Error bounds on the π population of C3 in malonaldehyde enol

Malonaldehyde enol, C₃H₄O₂, has the SMILES O/C=C\C=O, whose order numbers its heavy atoms. It is held planar, with these (y, z) in Å: O1 (1.24, 1.24), C2 (−0.08, 1.16), C3 (−0.78, −0.01), C4 (−0.06, −1.26), O5 (1.18, −1.35), H on O1 (1.58, 0.29). The other hydrogens lie on the outer bisectors, with C–H = 1.09 Å. Ĥ is the Coulomb Hamiltonian of 6 π electrons (32 more are frozen) in 5 orbitals: π₁² π₂² π₃² of Hartree–Fock (RHF) in cc-pVDZ, and the 2 virtual π combinations closest to the STO-3G space. Its rounded integrals define a finite-basis problem, not the continuum one. Energies are in mEh, with totals counted from E(RHF) = −265.654 Eh. The Fock levels are π₁ −599 (59% on O1), π₂ −532 (52% on O5), π₃ −361 (53% on C3), π₄ 168 (37% on C2) and π₅ 351 (34% on C3). Percentages are uncertified weights of orbitals on atoms and, below, of vectors in excitations i → a of the RHF determinant (only the largest are listed).

ψ is the lowest of 50 ¹A′ states (in Cs), and A is the π population of C3, the number of electrons in its atomic orbital. Operators are projected on these states. Atomic orbitals are the valence STO-3G functions, projected on the active orbitals and Löwdin-orthogonalized. Enclose ⟨A⟩ in ψ from the means E, a and standard deviations σ, Δ of Ĥ, A in trial states φ: Ritz vectors in the Hartree–Fock determinant's Krylov spaces. A sharp floor under the second level may be used. Bounds are rounded outwards. Widths are taken from the printed bounds; other table entries, intermediate steps and diagnostics use unrounded values.

As an exception, ratios quoted in the text come from the printed numbers. Bounds on sin θ and the margin after ± are rounded up, and the worst-case cos θ down.

The one-electron matrix of A has the rounded eigenvalues 0 (×4), 1. Filling the unrounded ones from either end with 3 pairs gives A₋ = 0 ≤ A ≤ A₊ = 2. Shell by shell, RHF gives 2×0.0703 (π₁) + 2×0.0269 (π₂) + 2×0.5304 (π₃) ≈ 1.255. The determinant's Δ² = 2×0.423² (π₃ → π₅) + 2×0.154² (π₁ → π₅) + 2×0.136² (π₃ → π₄) + 2×0.0953² (π₂ → π₅) + 2×0.0495² (π₁ → π₄) + … ≈ 0.684², and its σ² = 193² is 17% π₂² → π₄², 16% π₃² → π₅² and 12% π₂² → π₄ π₅. The second ¹A′ level (87% π₃ → π₄), rounded down, is β = 251. A verified Cholesky factorization of Ĥ − β plus a rank-one term proves that only ψ lies below it (this step needs the whole matrix, and is not timed below).

Write ψ = φ cos θ + χ sin θ, with χ ⊥ φ. Any admixture of levels above β adds to the spread of φ's energy, so (Temple, Eckart) tan θ ≤ σ/(β − E), which for Krylov 2 is 64.93/(251 + 36.5): at worst, sin θ = 0.221 and cos θ = 0.9752. If B ⪰ 0 has mean b in φ, Cauchy–Schwarz gives ⟨B⟩ ≥ ⟨ψ|B|φ⟩²/b ≥ (b cos θ − Δ sin θ)²/b for a positive bracket (Weinhold). Here a = 1.250 and Δ = 0.6198. For B = A the bracket is 1.250×0.9752 − 0.6198×0.221 = 1.082, so ⟨A⟩ ≥ 1.082²/1.250 ≈ 0.93. For B = 2 − A the bracket is 0.750×0.9752 − 0.6198×0.221 = 0.594, so ⟨A⟩ ≤ 2 − 0.594²/0.750 ≈ 1.53. Without Δ, the bound a ± (A₊ − A₋) sin θ = 1.250 ± 0.441 is 1.5 times as wide.

The same steps for each trial state, with the milliseconds taken to find it, give:
φ | dimension | ms | E | σ | a | Δ | sin θ ≤ | lower | upper
RHF | 1 | <0.1 | 0.0 | 193 | 1.255 | 0.684 | 0.610 | 0.26 | 1.96
Krylov 2 | 2 | 0.2 | −36.5 | 64.9 | 1.250 | 0.620 | 0.221 | 0.93 | 1.53
Krylov 4 | 4 | 0.3 | −40.8 | 24.3 | 1.225 | 0.606 | 0.0830 | 1.11 | 1.33
Krylov 6 | 6 | 0.4 | −41.6 | 5.84 | 1.208 | 0.608 | 0.0200 | 1.183 | 1.233
Krylov 8 | 8 | 0.5 | −41.6 | 1.47 | 1.208 | 0.607 | 0.00502 | 1.201 | 1.214
Krylov 12 | 12 | 0.7 | −41.6 | 0.102 | 1.20767 | 0.607 | 0.000349 | 1.20724 | 1.20810
Krylov 16 | 16 | 0.9 | −41.6 | 0.00303 | 1.207673 | 0.607 | 1.04×10⁻⁵ | 1.207660 | 1.207686

The RHF value, 1.2552533, is first excluded by Krylov 6, and Krylov 16 proves that correlation in this space lowers ⟨A⟩ by 0.047567 to 0.047594. The width at Krylov 16 is 0.055% of 0.0476, the distance from RHF's 1.2553 to the uncertified true 1.2077.

Diagonalization (uncertified) gives E₀ = −41.61 and ⟨A⟩ = 1.2076746, and locates the slack. For some of the trial states, the table compares the bound on sin θ that an exact E₀ would allow with the true value, and then shows what the error χ is made of and how much it changes ⟨A⟩:
φ | E − E₀ | Eckart's √((E − E₀)/(β − E₀)) | true sin θ | χ | unsigned cosine of χ and (A − a)φ | linear term, sin 2θ ⟨χ, Aφ⟩ | ⟨A⟩ − a
Krylov 2 | 5.1 | 0.14 | 0.10 | 60% singles | 0.34 | −0.042 | −0.042
Krylov 4 | 0.76 | 0.051 | 0.043 | 89% singles | 0.32 | −0.017 | −0.017
Krylov 6 | 0.042 | 0.012 | 0.0091 | 80% singles | 0.053 | −0.00059 | −0.00061
Krylov 8 | 0.0024 | 0.0029 | 0.0021 | 65% singles | 0.013 | −3.3×10⁻⁵ | −3.4×10⁻⁵

At Krylov 4, the bound on sin θ is 1.9 times the truth: it allows for an error only 293 above E₀, while the root-mean-square excitation is 568.

With Krylov 16's sin θ ≤ 1.04×10⁻⁵, the same quantity at some other places is bounded too:
place | range | RHF | a | Δ | lower | upper
O1 | [0, 2] | 1.8089 | 1.814766 | 0.396 | 1.814757 | 1.814774
C2 | [0, 2] | 0.7752 | 0.846403 | 0.613 | 0.846390 | 0.846416
C4 | [0, 2] | 0.6963 | 0.757851 | 0.596 | 0.757839 | 0.757864
O5 | [0, 2] | 1.4643 | 1.373307 | 0.556 | 1.373295 | 1.373319

This proves the order C4 < C2 < C3 < O5 < O1.

Varying O1–C2 (moving its two sides rigidly), with new orbitals, Krylov 16 gives:
O1–C2 | β − E | σ | sin θ ≤ | range | a | Δ | lower | upper
1.20 Å | 284 | 0.00216 | 7.61×10⁻⁶ | [0, 2] | 1.277287 | 0.612 | 1.277277 | 1.277296
1.32 Å | 293 | 0.00303 | 1.04×10⁻⁵ | [0, 2] | 1.207673 | 0.607 | 1.207660 | 1.207686
1.50 Å | 313 | 0.00359 | 1.15×10⁻⁵ | [0, 2] | 1.131937 | 0.595 | 1.131922 | 1.131951
1.60 Å | 326 | 0.00311 | 9.54×10⁻⁶ | [0, 2] | 1.103027 | 0.590 | 1.103015 | 1.103039

So ⟨A⟩ falls at each step from 1.20 Å to 1.60 Å.